O(5) quantum rotors on the tetragonal lattice

Each site of the infinite tetragonal lattice (square layers directly above one another) has a unit vector n with 5 components, whose squared angular momentum L² has levels l(l + 3). A site has 4 in-plane bonds and 2 interlayer bonds.
H = ½ Σ L_i² − (3/2) Σ_in-plane n_i·n_j − (3/8) Σ_interlayer n_i·n_j.
Bound the ground-state energy per site, e.

Bounds are rounded outwards (lower ones down, upper ones up). Gaps come from the printed bounds.

Write the coupling as −(27/8)n·γn, where the matrix γ has 2/9 on in-plane bonds and 1/18 on interlayer bonds. Then −1 ≤ γ ≤ 1, and dropping L² gives e ≥ −27/8. Next give each bond the share |γ_ij| of its ends' kinetic energy. Its ground state is rotation invariant, and there it is |γ_ij| times the pendulum L² − (27/4) cos θ, with cos θ = n_i·n_j, which is tridiagonal on the zonal harmonics C_l, since cos θ C_l = ((l + 3)C_(l+1) + l C_(l−1))/(2l + 3). Its off-diagonal entries are negative, so putting any positive numbers in place of the C_l bounds it by the least ratio of a row's value to its C_l. Successive ratios C_l/C_(l−1) = 0.274, 0.171, 0.116, 0.0961, 1, 1, … give at least −1.851. The shares add up to ½ per site, so e ≥ −0.926.

Completing a square gives L_i² ≥ div F_i − F_i² for any tangent field F_i. For a matrix B = b(γ), let F_i be the part of (Bn)_i tangent to the sphere, and s = n_i·(Bn)_i. Then L_i² ≥ 4(B_ii − s) + s² − (Bn)_i², and s² − 4s ≥ −4. What is left of H is a quadratic form in unit vectors, which its extreme eigenvalue bounds, so
e ≥ 2 tr b − 2 − ½ max(b² + (27/4)γ),
with the trace taken per site and the maximum over −1 ≤ γ ≤ 1. Closed walks, with steps u = 2/9 and v = 1/18, give tr γ² = 4u² + 2v² = 11/54, tr γ⁴ = 36u⁴ + 48u²v² + 6v⁴ = 185/1944 and tr γ⁶ = 400u⁶ + 1080u⁴v² + 360u²v⁴ + 20v⁶ ≈ 0.0565, while tr γ = tr γ³ = tr γ⁵ = 0.
b = 2.63 − 1.28γ has tr b = 2.63 and b² + (27/4)γ = 6.9169 + 0.0172γ + 1.6384γ² ≤ 8.573, so e ≥ −1.027.
b = 2.69 − 1.38γ − 0.56γ² has tr b ≈ 2.57593 and b² + (27/4)γ = 7.2361 − 0.6744γ − 1.1084γ² + 1.5456γ³ + 0.3136γ⁴ ≤ 7.316, so e ≥ −0.507.
b = 2.66 − 1.27γ − 0.52γ² − 0.3γ³ has tr b ≈ 2.55407 and b² + (27/4)γ = 7.0756 − 0.0064γ − 1.1535γ² − 0.2752γ³ + 1.0324γ⁴ + 0.312γ⁵ + 0.09γ⁶ ≤ 7.076, so e ≥ −0.430.
The spherical model's b = √(6.75 − (27/4)γ) has tr b ≥ 2.5158 by Gauss quadrature, so e ≥ −0.344, which is the spin-wave energy less 2.

From above, independent rotors with |ψ|² = exp(κ cos θ) have ⟨cos θ⟩ = m(κ) = I_(5/2)(κ)/I_(3/2)(κ) and energy ½κm − (27/8)m². At κ = 2.4, m = 0.4169 and e ≤ −0.086. Let h = (27/4)γn. The Jastrow state |ψ|² = exp(½β Σ n·h) has, by parts, the energy (½β − ½)⟨n·h⟩. Take β = 0.41. Given the neighbours, n·h has the mean |h|m(β|h|). As m(x)/x falls, |h| ≤ 27/4, and ⟨h²⟩ ≥ 297/32 by Griffiths' inequality, ⟨n·h⟩ ≥ (11/8)m(2.7675) ≥ 0.6360, and e ≤ −0.187. Let |ψ|² be the distribution of the directions of Gaussian vectors, each component with covariance R = (27/4 + 0.2 − (27/4)γ)^(−1/2). Their correlation ρ ≥ 0.1526 and 0.04958 across bonds gives ⟨n_i·n_j⟩ = (128/(45π))ρ ₂F₁(½, ½; 7/2; ρ²) ≥ 0.1383 and 0.04489. The kinetic energy is ⅛ of the Fisher information under rotations, which forgetting the lengths can't raise. So it is at most (5/2)(R_ii (R⁻¹)_ii − 1) ≤ 0.2313, and e ≤ 0.2313 − 3 × 0.1383 − 3/8 × 0.04489 ≤ −0.200.

The table collects the lower bounds, by the degree of b. Gaps to −0.200 are relative to the best trial state's |e|, 0.200.
method | e ≥ | gap | seconds
single bonds | −0.926 | 363% | –
degree 1 | −1.027 | 414% | 0.005
degree 2 | −0.507 | 154% | 0.008
degree 3 | −0.430 | 115% | 0.02
degree 5 | −0.370 | 85% | 0.02
degree 8 | −0.350 | 75% | 0.07
square root | −0.344 | 72% | 0.1
So −0.344 ≤ e ≤ −0.200. Second-order perturbation theory gives −(2 × 9/4 + 9/64)/20 ≈ −0.232, which isn't excluded. Spin waves give −27/8 + 2 × 2.516 ≈ 1.66, above a trial state.
The structure factor S(k) averages to n² = 1 over the zone. For k ≠ 0, reflection positivity caps each component's susceptibility at 1/ε, with ε = (27/4)(1 − γ(k)), and its double commutator with H is 4/5. So S(k) ≤ ½√(20/ε), whose average is at most ½√20 × 0.443. The rest, at least 0.0094, must sit at k = 0, which proves long-range order.

With the coupling scaled, and the better lower bound's gap relative to the size of the upper bound:
factor | e ≥ (bonds) | e ≥ (square root) | e ≤ | state | gap
1/8 | −0.01772 | −0.00455 | −0.00360 | Jastrow | 26%
1/4 | −0.0700 | −0.0183 | −0.0142 | Jastrow | 29%
1/2 | −0.2667 | −0.0743 | −0.0540 | Jastrow | 38%
2 | −2.80 | −1.64 | −1.23 | product | 33%
4 | −7.41 | −5.44 | −4.90 | product | 11%
16 | −40.59 | −35.88 | −34.98 | product | 2.6%